Zero-point isotope shift between ²⁰⁵Tl³²S and ²⁰⁵Tl³⁴S

The ²Σ⁺ state of ²⁰⁵Tl³²S, not rotating and with electron spin ignored, is modelled in cm⁻¹ on the whole line by

H = −1.37138 d²/dx² + V, V = 16440y² + 100y³ + 3100y⁴ − 300y⁵, y = 1 − e⁻ˣ < 1.

Here x = 1.5(r − 2.39) for a bond length r in Å, and the reduced mass 27.658 u gives the kinetic coefficient K = 1.37138. V was fitted to CCSD(T)/def2-TZVPP energies from 2.18 to 2.78 Å (rms error 2 cm⁻¹ about its unrounded minimum) and made to keep a single well outside that range; the rounded numbers define H.

For ²⁰⁵Tl³⁴S (reduced mass 29.139 u) V is the same and K = 1.30168. With E(K) the lowest eigenvalue, bound Δ = E(1.37138) − E(1.30168), and the rms spread of r in ²⁰⁵Tl³²S. All claims are about this model, not about experiment.

Bounds, including derived ones and any figure marked "at least", are rounded outwards (lower ones down, upper ones up). Percentages of Δ come from the printed bounds, and ⟨V⟩ is the printed upper bound less the kinetic energy.

Sturm's theorem gives V ≥ 16470(y + 1.5×10⁻⁵)² − 0.077, a Morse curve, so at each K used below

E(K) ≥ 1.000015√(16470K) − K/4 − 0.077.

This is 149.870 for ²⁰⁵Tl³²S and 146.019 for ²⁰⁵Tl³⁴S. The state exp(−px − be⁻ˣ) has kinetic energy Kp/2. For ²⁰⁵Tl³²S, p = 109.3 and b = 109.8 give 74.945917 and ⟨V⟩ ≈ 75.057867, so E ≤ 150.003784, with energy variance 0.1078. For ²⁰⁵Tl³⁴S, p = 112.2 and b = 112.7 give 73.024248 and ⟨V⟩ ≈ 73.121611, so E ≤ 146.145859, with energy variance 0.09870. From V ≥ 16500y² − 1, the next levels are at least 447.1 and 435.7. Temple's inequality subtracts 0.1078/297.10 and 0.09870/289.55, leaving the lower bounds 150.003420 and 146.145517.

Subtracting gives 3.72 ≤ Δ ≤ 3.99 with the Morse bound. But H is linear in K, so E(K) is concave, and the slope Δ/0.0697 lies between those of chords reaching a distance h further out on either side, to fictitious masses. Errors in E are then multiplied by 0.0697/h, while curvature costs more as h grows. With h = 0.2, the Morse formula gives E(1.57138) ≥ 160.407 and E(1.10168) ≥ 134.351, so

(160.407 − 150.003784)/0.2 ≤ Δ/0.0697 ≤ (146.145859 − 134.351)/0.2, or 3.62 ≤ Δ ≤ 4.12.

The table repeats this with three grades of bound on E, each also calculated at the fictitious masses. The last multiplies the trial state by a sextic in y (7 ms per mass), which gives [150.0036871, 150.0036873] and [146.1457663, 146.1457664] for the two real ones.

Δ from | Morse | Temple | Temple, 7 functions
subtraction | [3.72, 3.99] | [3.85756, 3.85827] | [3.8579207, 3.8579210]
h = 0.7 | [3.3, 4.7] | [3.4, 4.7] | [3.4, 4.7]
h = 0.2 | [3.62, 4.12] | [3.67, 4.08] | [3.67, 4.08]
h = 0.05 | [3.58, 4.12] | [3.77, 3.95] | [3.77, 3.95]
h = 0.01 | [2.8, 4.8] | [3.79, 3.92] | [3.80, 3.92]
h = 0.003 | [0.7, 6.9] | [3.79, 3.92] | [3.80, 3.92]

With the Morse bound, subtraction (7.0% of Δ) beats the best chords (13%, at h = 0.2). With Temple's, subtraction (0.018% of Δ) beats the best chords (3.4%, at h = 0.01). With 7 functions, subtraction (7.8×10⁻⁶% of Δ) beats the best chords (3.1%, at h = 0.01). The table's best ends give 3.8579207 ≤ Δ ≤ 3.8579210 cm⁻¹. The harmonic rule √16440·(√1.37138 − √1.30168) = 3.86546 is too high by at least 0.0075; less the Morse term 0.0697/4 it is 3.84804, too low by at least 0.0098.

The slope dE/dK is ⟨−d²/dx²⟩. Chords to K = 1.37138 ± 0.001, with 11 functions, put it between 54.626 and 54.647, so Heisenberg's inequality gives Var x ≥ 1/(4·54.647). In the other direction, the sum rule Σₙ(Eₙ − E₀)|x₀ₙ|² = 1.37138 gives Var x ≤ 1.37138/(E₁ − E₀). From V ≥ 16600y² − 3, E₂ ≥ 742, and Lehmann's method with 10 functions proves E₁ − E₀ ≥ 298.35. Dividing by the scale 1.5 Å⁻¹, the rms spread of r in ²⁰⁵Tl³²S lies in [4.509, 4.520] pm. A grid solution has 4.515 pm, with 0.45% of the sum rule beyond n = 1 (both uncertified). The harmonic value 4.50513 pm is too low by at least 0.0038 pm.

Gaps and ratios use the printed bounds unless stated. Intermediate decimals and uncertified values are each rounded from full precision.